The Neumann gap of a polyomino of 16 squares

· · A · B ·
· · C D E ·
· · F G H ·
· · I J K L
M N O P · ·

With ∂ψ/∂n = 0 on the boundary of these 16 unit squares, the continuum −∇² has λ₁ = 0. Bound λ₂. Where does the comparison with a graph lose?

Bounds are rounded outwards (lower ones down, upper ones up). Widths come from the printed bounds.

Let m be the mean of ψ on a square. Over adjacent pairs, Σ(m − m′)² ≤ ∫|∇ψ|², and the variance within the squares is at most ∫|∇ψ|²/π². Adding the variances between and within them gives 1/λ₂ ≤ 1/a + 1/π², where a is the gap of the squares' graph Laplacian.

Dropping CF, EH, IJ, JK and OP leaves a tree. Join every pair of squares by its path. By Cauchy–Schwarz, 16/a is at most the largest total length of the paths through one link.

link | smaller side | sizes | each side's summed distances to it | total length
FG | FIMNO | 5, 11 | 10, 20 | 5×11 + 11×10 + 5×20 = 265
FI | IMNO | 4, 12 | 6, 31 | 4×12 + 12×6 + 4×31 = 244
DG | ABCDE | 5, 11 | 6, 24 | 5×11 + 11×6 + 5×24 = 241
IO | MNO | 3, 13 | 3, 43 | 3×13 + 13×3 + 3×43 = 207
GH | HKL | 3, 13 | 3, 29 | 3×13 + 13×3 + 3×29 = 165
NO | MN | 2, 14 | 1, 56 | 2×14 + 14×1 + 2×56 = 154
HK | KL | 2, 14 | 1, 42 | 2×14 + 14×1 + 2×42 = 126
CD | AC | 2, 14 | 1, 38 | 2×14 + 14×1 + 2×38 = 118
DE | BE | 2, 14 | 1, 38 | 2×14 + 14×1 + 2×38 = 118
GJ | JP | 2, 14 | 1, 32 | 2×14 + 14×1 + 2×32 = 106
MN | M | 1, 15 | 0, 70 | 15 + 70 = 85
KL | L | 1, 15 | 0, 56 | 15 + 56 = 71
AC | A | 1, 15 | 0, 52 | 15 + 52 = 67
BE | B | 1, 15 | 0, 52 | 15 + 52 = 67
JP | P | 1, 15 | 0, 46 | 15 + 46 = 61

So a ≥ 16/265 and λ₂ ≥ 0.0600. The full Laplacian has the diagonal (1, 1, 3, 3, 3, 3, 4, 3, 3, 4, 3, 1, 1, 2, 3, 2). With 0.215 taken off it, the pivots are 0.785, 0.785, 1.51, 2.12, 1.04, 1.82, 1.94, 0.302, −0.526, 29.4, 4.89, 0.581, 0.785, 0.511, 0.535, 0.048. Only I's is negative, so a > 0.215 and λ₂ ≥ 0.210. From above, try a bilinear ψ with these corner values:

  ·   ·  −9  −9 −11 −10   ·
  ·   ·  −8  −8  −9 −10   ·
  ·   ·  −5  −5  −6  −7   ·
  ·   ·   1   0  −3  −4  −4
 24  21  11   5   1  −3  −4
 24  21  14   7   5   ·   ·

Summed from A to P, ∫|∇ψ|² = (6 + 10 + 54 + 60 + 60 + 184 + 124 + 60 + 436 + 196 + 84 + 4 + 54 + 456 + 292 + 112)/6 = 1096/3, ∫ψ² = (2604 + 3604 + 1548 + 1794 + 2334 + 274 + 502 + 930 + 862 + 118 + 222 + 508 + 18252 + 10326 + 3226 + 784)/36 = 11972/9 and ∫ψ = 5/4. Without its mean, ψ gives λ₂ ≤ 0.275. On triangles of diameter h, Crouzeix–Raviart elements with Liu's correction, and conforming linear ones, give these lower and upper bounds:

h | edges | lower | upper | width/upper | time
1 | 108 | 0.232 | 0.274 | 15% | 10 ms
1/2 | 408 | 0.243 | 0.260 | 6.5% | 20 ms
1/4 | 1584 | 0.2480 | 0.2541 | 2.4% | 40 ms
1/8 | 6240 | 0.2497 | 0.2522 | 0.99% | 0.3 s (also bounding λ₃ to λ₆)

Test each step on an accurate normalized trial state, of energy 0.2509 (uncertified). Its Σ(m − m′)² is 0.216, which is 86% of that energy. Its means carry 98.1% of the norm, and their Rayleigh quotient on the graph is 0.220, against a ≈ 0.216. The largest jumps in m are 0.22 at NO, 0.16 at FI, 0.16 at IO and 0.15 at MN.